Deep tunnelling of CD₃ in thymine

The CD₃ group of thymine (SMILES Cc1c[nH]c(=O)[nH]c1=O) turns about its C–C bond. In cm⁻¹, on 2π-periodic functions,

H = −2.74 d²/dφ² + V, V = 530(1 − cos 3φ)/2 − 2(1 − cos 6φ)/2.

V was fitted to MP2/def2-TZVP energies along a relaxed scan, and F = 2.74 comes from the reduced moment of inertia; the rounded numbers define H.

The ground state, of energy E₀, has period 2π/3. The lowest level whose state gains a phase exp(2πi/3) over that angle lies higher by δ. Bound δ without subtracting two energies. All claims are about this model, not about experiment.

Bounds on E₀, δ and the integrals M and R are rounded outwards (lower ones down, upper ones up), but the tabulated q± and ψ± to the nearest. Ratios, percentages and bounds on δ come from the printed numbers.

Put θ = 3φ, let ψ be the ground state, and write M = ∫ψ² dθ and R = ∫ψ⁻² dθ over one period. Write the other state as fψ, with f(θ + 2π) = exp(2πi/3)f(θ). Then δ = min 24.66∫ψ²|f′|²/∫ψ²|f|². Over any period f changes by √3|f|, so by Cauchy–Schwarz 3|f|² ≤ R∫ψ²|f′|², and δ ≥ 73.98/(MR). Since 4·2 < 530, V rises all the way from θ = 0 to π, and ψ falls. Now try f = 1 + (exp(2πi/3) − 1)t, with t(θ) = R⁻¹∫₀^θ ψ⁻². It has |f|² = 1 − 3t(1 − t), and ψ²t ≤ θ/R up to π, so ∫ψ²|f|² ≥ M − 3π²/R and δ ≤ 73.98/(MR − 3π²).

A rough E₀ is enough. With c = cos θ, exp(2.17c) has local energy 146.8785 − 211.4878c + 118.1215c² ≥ 52.2, which is Barta's lower bound. The state cos^8(θ/2) has ⟨c⟩ = 8/9 and energy 24.66·8²/60 + 530/18 − 2·17/(9·10) ≈ 26.30 + 29.44 − 0.38. So 52.2 ≤ E₀ ≤ 55.4.

Start at the barrier top with ψ = 1, ψ′ = 0, and follow ψ″ = qψ, q = (V − E₀)/24.66, into the well. By Sturm's comparison a larger q makes ψ larger. On 8 steps of 22.5°, use q₊ = (max V − 52.2)/24.66 or q₋ = (min V − 55.4)/24.66, with values of ψ± at each step's end:

θ | V | q₋ | q₊ | ψ₋ | ψ₊
180° to 157.5° | 530.0 to 509.5 | 18.42 | 19.38 | 2.79 | 2.91
157.5° to 135° | 509.5 to 451.4 | 16.06 | 18.55 | 13.5 | 15.5
135° to 112.5° | 451.4 to 364.7 | 12.54 | 16.19 | 57.4 | 77.5
112.5° to 90° | 364.7 to 263.0 | 8.418 | 12.67 | 198 | 333
90° to 67.5° | 263.0 to 161.9 | 4.318 | 8.548 | 524 | 1160
67.5° to 45° | 161.9 to 76.6 | 0.8604 | 4.448 | 1030 | 3100
45° to 22.5° | 76.6 to 19.9 | −1.440 | 0.9901 | 1460 | 6140
22.5° to 0° | 19.9 to 0.0 | −2.247 | −1.311 | held | 8850

The first entries are cosh(4.291π/8) and cosh(4.402π/8). ψ₋ is held constant from the step on which it would turn down, since the true ψ keeps rising. Integrating exactly, M ≤ 2∫ψ₊² ≤ 6.70×10⁷ and R ≤ 2∫ψ₋⁻² ≤ 0.468, which already proves δ ≥ 2.35×10⁻⁶ cm⁻¹. The table refines the steps, and its starred rows use 55.208 ≤ E₀ ≤ 55.209, from 11 plane waves and a Schur complement.

steps | M | R | δ | upper/lower | time
8 | [3520000, 6.70×10⁷] | [0.454, 0.468] | [2.35×10⁻⁶, 4.63×10⁻⁵] | 20 | 1 ms
20 | [8860000, 3.07×10⁷] | [0.4552, 0.4596] | [5.24×10⁻⁶, 1.84×10⁻⁵] | 3.5 | 2 ms
100 | [1.40×10⁷, 1.99×10⁷] | [0.4558, 0.4579] | [8.11×10⁻⁶, 1.16×10⁻⁵] | 1.43 | 8 ms
500 | [1.53×10⁷, 1.82×10⁷] | [0.4560, 0.4577] | [8.88×10⁻⁶, 1.07×10⁻⁵] | 1.20 | 30 ms
2500 | [1.56×10⁷, 1.79×10⁷] | [0.4560, 0.4577] | [9.02×10⁻⁶, 1.04×10⁻⁵] | 1.15 | 200 ms
2500* | [1.575×10⁷, 1.590×10⁷] | [0.457513, 0.457534] | [1.0169×10⁻⁵, 1.0267×10⁻⁵] | 1.0096 | 200 ms
20000* | [1.5819×10⁷, 1.5838×10⁷] | [0.4575219, 0.4575248] | [1.0209×10⁻⁵, 1.0222×10⁻⁵] | 1.0013 | 1.4 s

At 2500 steps the rough E₀ accounts for 93% of ln(upper/lower). In the end E₀ is known to 0.001 cm⁻¹ and δ to 1.3×10⁻⁸, or 0.13% of itself; subtraction would need both levels to 10 digits (uncertified, it gives 1.0216×10⁻⁵). Half a tunnelling period of the CD₃ group in thymine is about 1.6×10⁻⁶ s. Mathieu's deep-well formula 147.96·√(2/π)·s^(3/4)·exp(−4√s), with s = 530/24.66 ≈ 21.4923 and the term −2(1 − cos 6φ)/2 ignored, gives 1.04×10⁻⁵, or 1.02 times the lower bound.

Gaps and ratios use the printed bounds unless stated. Intermediate decimals and uncertified values are each rounded from full precision. The final bounds are the row with 20000 steps, and the worked staircase is the first row.